LiB⁷⁺ at a bond length of 0.4: a lower bound from the local energy, built term by term

An electron moves around two fixed nuclei on the z axis: A, of charge 5, at z = −0.2, and B, of charge 3, at z = 0.2. The boron nucleus is A, not B. The electron's distances are a from A and b from B. E is the ground-state energy. In atomic units, without the constant Coulomb energy between A and B,
  H = −∇²/2 + V, with V = −5/a − 3/b.
A large variational calculation gives E ≈ −20.4350 (computed), and the continuum starts at 0. The task is to prove a lower bound without a basis set.

The configurations are |a − b| ≤ 0.4 ≤ a + b. Let c = (a² + b² − 0.16)/(2ab), the cosine of the angle between the directions to A and B. The lowest state is unique and has no nodes, so it is a function of a and b. With Δ = ∇²,
  |∇a|² = 1, |∇b|² = 1, ∇a·∇b = c, Δa = 2/a, Δb = 2/b.

The local energy of φ = exp(−S) is
  W = Hφ/φ = V + ΔS/2 − |∇S|²/2.
For any state ψ of this form, integration by parts gives ⟨ψ|H − W|ψ⟩ = ∫|∇ψ − ψ∇φ/φ|²/2 ≥ 0, so E ≥ inf W (Barta's inequality). Here S must be finite inside the region. It may have cusps, but no kink across a surface, which would add a delta function to W. W is concave in the coefficients of S, so optimizing them is a convex problem with one constraint for each configuration, and only a few constraints are active. Adding a multiple of f to S changes W at the rate Δf/2 − ∇S·∇f. It can raise the best bound by at most its coefficient times the sum of these rates, weighted by the active constraints' Lagrange multipliers. Limits are for ε → 0⁺. Where W diverges, the constraint is that its leading coefficient is not negative, and the rates are those of that coefficient. The rates use the printed coefficients. Multipliers and optimized values are only computed. The multipliers add up to 1, apart from those where W diverges, and negligible ones are left out. “Proved” means that W ≥ the bound, with its denominators cleared, was verified rigorously for all configurations by Bernstein subdivision. Proved bounds are rounded down, and the gaps and their percentages come from the bounds and E as printed.

Start with S = αa + βb, for which
  W = (α − 5)/a + (β − 3)/b − α²/2 − β²/2 − αβc.
With β = 3 and α = 5, E ≥ −32 is proved, which leaves a gap of 12 to the computed E.
At the optimum, the active constraints are:
  (1) a = 0.2, b = 0.6 (on the axis, on the side of A): W = −α²/2 − αβ − β²/2 + 5α + 5β/3 − 30, multiplier 1
  (2) a = 0.4 + ε, b = ε (at B): εW → β − 3, multiplier 6.3
  (3) a = ε, b = 0.4 + ε (at A): εW → α − 5, multiplier 3
Constraint (1) lies on a = b − 0.4, where
  W = (β − 3)/b − (α + β)²/2 + 5(α − 5)/(5b − 2).

Each new term comes from a scan of simple ones, with constants sized from the variational wave function. Every candidate in turn is added, with all the coefficients roughly optimized, and one is picked by how much of the gap it closes, with a penalty for a long Δf. The other candidates shown are sampled afterwards, favouring those that gain, but leaving out any that beat it or nearly tie. Pairs of the candidates shown are tried too, though some may be skipped. A pair is kept only if it looks clearly better than those tried that include the term picked and have no tiny coefficient. The search also tries dropping a term that it added earlier, or changing any constant in it. These tries are reported only when they are adopted.

Round 1. About 30 candidates are tried for a term γf, including these:
  f = ln(2.4 − a + b), Δf = −2/(a(2.4 − a + b)) + 2/(b(2.4 − a + b)) + 2(c − 1)/(2.4 − a + b)².
  f = ln(0.1 + a), Δf = 2/(a(0.1 + a)) − 1/(0.1 + a)².
  f = ab, Δf = 2a/b + 2b/a + 2c. It makes ε²W → −2γ² at a = 1/ε + 0.4, b = 1/ε, so γ = 0.
  f = ln(0.3 + a), Δf = 2/(a(0.3 + a)) − 1/(0.3 + a)².
Two more from the sample are left out, because their weighted sums of rates are unreliable.
With all the coefficients optimized again:
  f | rates at (1), (2), (3) | weighted sum | best γ | bound
  ln(2.4 − a + b) | −1.2, 0.5, −0.36 | 0.87 | 17 | −21.1
  ln(0.1 + a) | −16, 0, 10 | 14 | no gain (meaning under about 1% of what is left to gain)
  ln(0.3 + a) | −8, 0, 3.3 | 1.9 | no gain
Keep ln(2.4 − a + b), so that S = αa + βb + γ ln(2.4 − a + b).
With γ = 16.6, β = −5.2 and α = 11.14, E ≥ −21.06 is proved, which leaves a gap of 0.63.
At the optimum, the active constraints are:
  (1) a = 0.176, b = 0.427 (on the side of A): multiplier 0.88
  (2) a = 0.48, b = 0.12 (on the side of B): multiplier 0.12

Round 2. About 30 candidates are tried for a term δf, including these:
  f = ab/(0.1 + ab), Δf = −2(4 − 75a² − 40ab − 75b² + 250a³b + 250ab³)/(5ab(1 + 10ab)³).
  f = 1/(a + b), Δf = −8/(25ab(a + b)³).
  f = ln(0.6 − a + b), Δf = −2/(a(0.6 − a + b)) + 2/(b(0.6 − a + b)) + 2(c − 1)/(0.6 − a + b)².
  f = ln(0.3 + a).
With all the coefficients optimized again:
  f | rates at (1), (2) | weighted sum | best δ | bound
  ab/(0.1 + ab) | −3.5, −0.79 | −3.2 | −0.080 | −20.89
  1/(a + b) | 12, 16 | 12 | 0.021 | −20.82
  ln(0.6 − a + b) | −1.9, 22 | 0.97 | 0.14 | −21.01
  ln(0.3 + a) | −1.3, −4.8 | −1.7 | −0.16 | −20.85
Keep 1/(a + b), so that S = αa + βb + γ ln(2.4 − a + b) + δ/(a + b).
With δ = 0.02, γ = 16.3, β = −5.01 and α = 11.05, E ≥ −20.83 is proved, which leaves a gap of 0.40.
At the optimum, the active constraints are:
  (1) a = 0.217, b = 0.467 (on the side of A): multiplier 0.755
  (2) a = 0.526, b = 0.163 (on the side of B): multiplier 0.13
  (3) a = 0.075, b = 0.325 (between A and B, on the side of A): multiplier 0.11
  (4) a = 0.38, b = 0.02 (between A and B, on the side of B): multiplier 0.005
Constraint (3) lies on a = 0.2 + 0.5ℓ, b = 0.2 − 0.5ℓ for some ℓ, where
  W = −50γ/((12 − 5ℓ)(2 + 5ℓ)) + 50γ/((12 − 5ℓ)(2 − 5ℓ)) − 50γ/(12 − 5ℓ)² + 5(4α − 25δ − 20)/(2(2 + 5ℓ)) + 5(4β − 25δ − 12)/(2(2 − 5ℓ)) − (α − β − 10γ/(12 − 5ℓ))²/2.

Round 3. Try other constants in the term ln(2.4 − a + b), written as ln(0.4 + k − a + b):
  k = 0.3: −21.58
  k = 1: −20.70
Keep k = 1, so that S = αa + βb + γ ln(1.4 − a + b) + δ/(a + b).
With δ = 0.02, γ = 5.8, β = −2.38 and α = 8.4, E ≥ −20.72 is proved, which leaves a gap of 0.29.
At the optimum, the active constraints are:
  (1) a = 0.2, b = 0.48 (on the side of A): multiplier 0.46
  (2) a = 0.463, b = 0.225 (on the side of B): multiplier 0.43
  (3) a = 0.06, b = 0.34 (between A and B, on the side of A): multiplier 0.11

Round 4. About 30 candidates are tried for a term ηf, including these:
  f = ln(0.1 + a).
  f = ab/(2 + a + b), Δf = 2a/(b(2 + a + b)) + 2b/(a(2 + a + b)) + 2c/(2 + a + b) − 2a(2 + c)/(2 + a + b)² − 2b(2 + c)/(2 + a + b)² + 4ab(1 + c)/(2 + a + b)³.
  f = ab. It makes ε²W → −2η² at a = 1/ε + 0.4, b = 1/ε, so η = 0.
  f = ln(0.05 + b²), Δf = 6/(0.05 + b²) − 4b²/(0.05 + b²)².
With all the coefficients optimized again:
  f | rates at (1), (2), (3) | weighted sum | best η | bound
  ln(0.1 + a) | −7.2, −6.0, 60 | 0.71 | no gain
  ab/(2 + a + b) | −0.11, −0.085, 1.5 | 0.078 | 1.5 | −20.622
  ln(0.05 + b²) | −8.3, 0.74, 26 | −0.64 | −0.013 | −20.699
Keep ab/(2 + a + b), so that S = αa + βb + γ ln(1.4 − a + b) + δ/(a + b) + ηab/(2 + a + b).
With η = 1.5, δ = 0.008, γ = 5, β = −2.004 and α = 7.643, E ≥ −20.626 is proved, which leaves a gap of 0.19.
At the optimum, the active constraints are:
  (1) a = 0.19, b = 0.467 (on the side of A): multiplier 0.5
  (2) a = 0.469, b = 0.203 (on the side of B): multiplier 0.34
  (3) a = 0.075, b = 0.325 (between A and B, on the side of A): multiplier 0.12
  (4) a = 2, b = 2.4 (on the axis, on the side of A): multiplier 0.04

Round 5. About 25 candidates are tried for a term ζf, including these:
  f = ab/(0.2 + a + b), Δf = 2a/(b(0.2 + a + b)) + 2b/(a(0.2 + a + b)) + 2c/(0.2 + a + b) − 2a(2 + c)/(0.2 + a + b)² − 2b(2 + c)/(0.2 + a + b)² + 4ab(1 + c)/(0.2 + a + b)³.
  f = ln(0.05 + ab), Δf = −4(4 − 75a² − 75b² − 500a³b − 500ab³)/(5ab(1 + 20ab)²).
  f = ln(0.5 + b²), Δf = 6/(0.5 + b²) − 4b²/(0.5 + b²)².
  f = ab/(0.1 + ab).
  f = ln(0.1 + a).
Two more from the sample are left out, because their weighted sums of rates are unreliable.
With all the coefficients optimized again:
  f | rates at (1), (2), (3), (4) | weighted sum | best ζ | bound
  ab/(0.2 + a + b) | −0.55, −0.36, 3.3, −2.9 | −0.12 | −0.23 | −20.611
  ln(0.05 + ab) | −7.9, −6.8, 30, −5.5 | −2.9 | −0.017 | −20.588
  ln(0.5 + b²) | −1.4, 2.0, 8.4, −4.7 | 0.8 | 0.0041 | −20.619
  ab/(0.1 + ab) | −4.7, −4.2, 14, −0.12 | −2.1 | −0.033 | −20.572
  ln(0.1 + a) | −6.6, −6.1, 38, −2.9 | −0.93 | no gain
Keep ab/(0.1 + ab), so that S = αa + βb + γ ln(1.4 − a + b) + δ/(a + b) + ηab/(2 + a + b) + ζab/(0.1 + ab).
With ζ = −0.033, η = 1.2, δ = 0.0076, γ = 5.34, β = −2.186 and α = 7.947, E ≥ −20.58 is proved, which leaves a gap of 0.15.

So far, S = 7.947a − 2.186b + 5.34 ln(1.4 − a + b) + 0.0076/(a + b) + 1.2ab/(2 + a + b) − 0.033ab/(0.1 + ab)
gives E ≥ −20.58. The gap is 1.3% of the first one, and 0.71% of the binding energy. Optimized, all the terms give −20.572, and leaving out one that was added earlier would give:
  without ln(1.4 − a + b): −23.6
  without 1/(a + b): −20.618
  without ab/(2 + a + b): −20.66

The search went further. Those steps are left out, as each gained little or was not proved, but they did lead to a better bound. The best one proved is E ≥ −20.564, which leaves a gap of 0.13, and comes from
  S = 7.994a − 2.278b + 5.46 ln(1.4 − a + b) + 0.0084/(a + b) + 1.3ab/(2 + a + b) − 0.02ab/(0.1 + ab) − 0.09(a − b)³.